A sum of squares for the XY model on a strip of three triangles

Each site has a spin ½ with Pauli matrices X, Y, Z, and a string is a product of these. Enclose the lowest eigenvalue E₀ of
  H = −X₁X₂ + 3X₁X₃ − 3X₂X₃ − X₂X₄ − 3X₃X₄ + 3X₃X₅ − X₄X₅ + 3Y₁Y₂ − Y₁Y₃ + 3Y₂Y₃ + 3Y₂Y₄ + 3Y₃Y₄ − Y₃Y₅ + 3Y₄Y₅

Bounds are rounded outwards (lower ones down, upper ones up). Unless stated otherwise, percentages come from the rounded numbers as printed.

Giving each term its own lowest eigenvalue, E₀ ≥ −32. The aim is to write the energy as a constant plus squares A†A, whose means cannot be negative. H is unchanged by the site permutation (1 5)(2 4). Average the ground state over the group that this generates, and write ≃ between operators that then have equal means. Then H ≃ −2X₁X₂ + 6X₁X₃ − 6X₂X₃ − X₂X₄ + 6Y₁Y₂ − 2Y₁Y₃ + 6Y₂Y₃ + 3Y₂Y₄. In A†A, two strings with real coefficients leave a cross term only if they commute, and a relative factor i reverses that. Take
  A₁ = 7 + 7Y₂Y₃ + 7Y₂Y₄ + 11Y₃Y₄ + 2iZ₂Y₃X₄ − 5iX₁Z₃Y₄ − 3iX₃Y₄Z₅
    A₁†A₁ = 306 + 252Y₂Y₃ + 252Y₂Y₄ + 252Y₃Y₄ − 28X₂X₄ + 70X₁Y₂X₃Y₄ − 42Y₂Z₃Y₄Z₅ + 44Z₂Z₄ + 110X₁X₃ − 66Z₃Z₅ + 20X₁Z₂X₃Z₄ − 12Z₂Z₃Z₄Z₅ ≃ 306 + 504Y₂Y₃ + 252Y₂Y₄ − 28X₂X₄ + 70X₁Y₂X₃Y₄ − 42Z₁Y₂Z₃Y₄ + 44Z₂Z₄ + 110X₁X₃ − 66Z₁Z₃ + 20X₁Z₂X₃Z₄ − 12Z₁Z₂Z₃Z₄
  A₂ = 12 − 8X₁X₂ − 22X₂X₃ − 11iY₁Z₂X₃ + 4iY₁X₂Z₃ − iY₂X₃Z₄ + 2iX₁Z₂Y₄ − iZ₂X₃Y₄ − 3iX₂Z₃Y₄
    A₂†A₂ = 844 − 192X₁X₂ − 528X₂X₃ + 348X₁X₃ + 64Z₁Z₃ − 16X₁Z₂X₃Z₄ + 12Y₂Y₄ − 72X₁Y₂X₃Y₄ + 484Y₁Y₂ − 176Y₁Y₃ − 44Z₂Z₄ + 132Y₃Y₄ − 82Y₂Y₃ − 2Y₁Y₄ + 58Y₁Y₂Y₃Y₄ + 8Y₁Z₂Y₃Z₄ − 16Z₁Y₂Z₃Y₄ − 4X₁X₂X₃X₄ + 2X₂X₄ ≃ 844 − 192X₁X₂ − 528X₂X₃ + 348X₁X₃ + 64Z₁Z₃ − 16X₁Z₂X₃Z₄ + 12Y₂Y₄ − 72X₁Y₂X₃Y₄ + 484Y₁Y₂ − 176Y₁Y₃ − 44Z₂Z₄ + 50Y₂Y₃ − 2Y₁Y₄ + 58Y₁Y₂Y₃Y₄ + 8Y₁Z₂Y₃Z₄ − 16Z₁Y₂Z₃Y₄ − 4X₁X₂X₃X₄ + 2X₂X₄
  A₃ = 4 − 2Y₂Y₃ + 7Y₄Y₅ + 3iY₂Z₃X₅ − 5iX₃Y₄Z₅ + 2iX₂Z₄Y₅
    A₃†A₃ = 107 − 16Y₂Y₃ + 56Y₄Y₅ − 58Y₂Y₃Y₄Y₅ + 82X₃X₅ + 62Y₂Z₃Y₄Z₅ − 8Z₂Y₃Z₄Y₅ − 28X₂X₄ + 12Z₂Z₃Z₄Z₅ − 20X₂X₃X₄X₅ ≃ 107 − 16Y₂Y₃ + 56Y₁Y₂ − 58Y₁Y₂Y₃Y₄ + 82X₁X₃ + 62Z₁Y₂Z₃Y₄ − 8Y₁Z₂Y₃Z₄ − 28X₂X₄ + 12Z₁Z₂Z₃Z₄ − 20X₁X₂X₃X₄
Let W = A₁†A₁ + A₂†A₂ + A₃†A₃, and compare it with the energy term by term:
operator | coefficient in W | in 90H
X₁X₂ | −192 | −180
X₁X₃ | 110 + 348 + 82 = 540 | 540
X₂X₃ | −528 | −540
X₂X₄ | −28 + 2 − 28 = −54 | −90
Y₁Y₂ | 484 + 56 = 540 | 540
Y₁Y₃ | −176 | −180
Y₂Y₃ | 504 + 50 − 16 = 538 | 540
Y₂Y₄ | 252 + 12 = 264 | 270
X₁Y₂X₃Y₄ | 70 − 72 = −2 | 0
Z₁Y₂Z₃Y₄ | −42 − 16 + 62 = 4 | 0
Z₂Z₄ | 44 − 44 = 0 | 0
Z₁Z₃ | −66 + 64 = −2 | 0
X₁Z₂X₃Z₄ | 20 − 16 = 4 | 0
Z₁Z₂Z₃Z₄ | −12 + 12 = 0 | 0
Y₁Y₄ | −2 | 0
Y₁Y₂Y₃Y₄ | 58 − 58 = 0 | 0
Y₁Z₂Y₃Z₄ | 8 − 8 = 0 | 0
X₁X₂X₃X₄ | −4 − 20 = −24 | 0
1 | 306 + 844 + 107 = 1257 | 0
So 90H ≃ W − 1257 + 12X₁X₂ − 12X₂X₃ − 36X₂X₄ − 4Y₁Y₃ + 2Y₂Y₃ + 6Y₂Y₄ + 2X₁Y₂X₃Y₄ − 4Z₁Y₂Z₃Y₄ + 2Z₁Z₃ − 4X₁Z₂X₃Z₄ + 2Y₁Y₄ + 24X₁X₂X₃X₄. As ⟨W⟩ ≥ 0 and no string's mean exceeds 1 in size, E₀ ≥ (−1257 − 12 − 12 − 36 − 4 − 2 − 6 − 2 − 4 − 2 − 4 − 2 − 24)/90 = −1367/90 ≥ −15.1889.

For an upper bound, start from the uniform mixture with X₁X₃ = X₃X₅ = −1, X₂X₃ = X₃X₄ = 1. With c = cos θ and s = sin θ, U = exp(iθG/2) has U†PU = cP + i·sPG if P anticommutes with G. Apply U in turn for
  G = Y₂X₃Z₄, c₁ = 4/5, s₁ = 3/5
  G = Z₁Y₂X₃, c₂ = 12/13, s₂ = −5/13
  G = X₃Y₄Z₅, c₃ = 12/13, s₃ = −5/13
  G = Y₂Z₃X₄, c₄ = 40/41, s₄ = 9/41
Only products of the fixed strings have nonzero means in the starting state, so ⟨X₁X₂⟩ = −c₁c₄ = −32/41, ⟨X₁X₃⟩ = −c₂c₄ = −480/533, ⟨X₂X₃⟩ = c₁c₂ = 48/65, ⟨X₂X₄⟩ = c₂c₃c₄ = 5760/6929, ⟨X₃X₄⟩ = c₁c₃c₄ = 384/533, ⟨X₃X₅⟩ = −c₃c₄ = −480/533, ⟨X₄X₅⟩ = −c₁ = −4/5, ⟨Y₁Y₂⟩ = s₂ = −5/13, ⟨Y₁Y₃⟩ = −c₁s₂c₃s₄ = 432/6929, ⟨Y₂Y₃⟩ = −c₁c₃s₄ = −432/2665, ⟨Y₂Y₄⟩ = −s₁c₄ = −24/41, ⟨Y₃Y₄⟩ = ⟨Y₃Y₅⟩ = 0, ⟨Y₄Y₅⟩ = s₃c₄ = −200/533. This gives ⟨H⟩ = 32/41 + 3·(−480/533) − 3·(48/65) − 5760/6929 − 3·(384/533) + 3·(−480/533) + 4/5 + 3·(−5/13) − 432/6929 + 3·(−432/2665) + 3·(−24/41) + 3·(−200/533) ≤ −13.6152.

Hence −15.1889 ≤ E₀ ≤ −13.6152, a gap of 12% of the trial energy's depth below the spectrum's mean (at 0). Numerically (uncertified) E₀ ≈ −14.1427, so the lower bound has 66% of the slack. Of the unrounded lower bound's slack in the ground state, in shares rounded to add up, the squares in turn hold 23%, 21%, 6%, and the leftover terms 50%.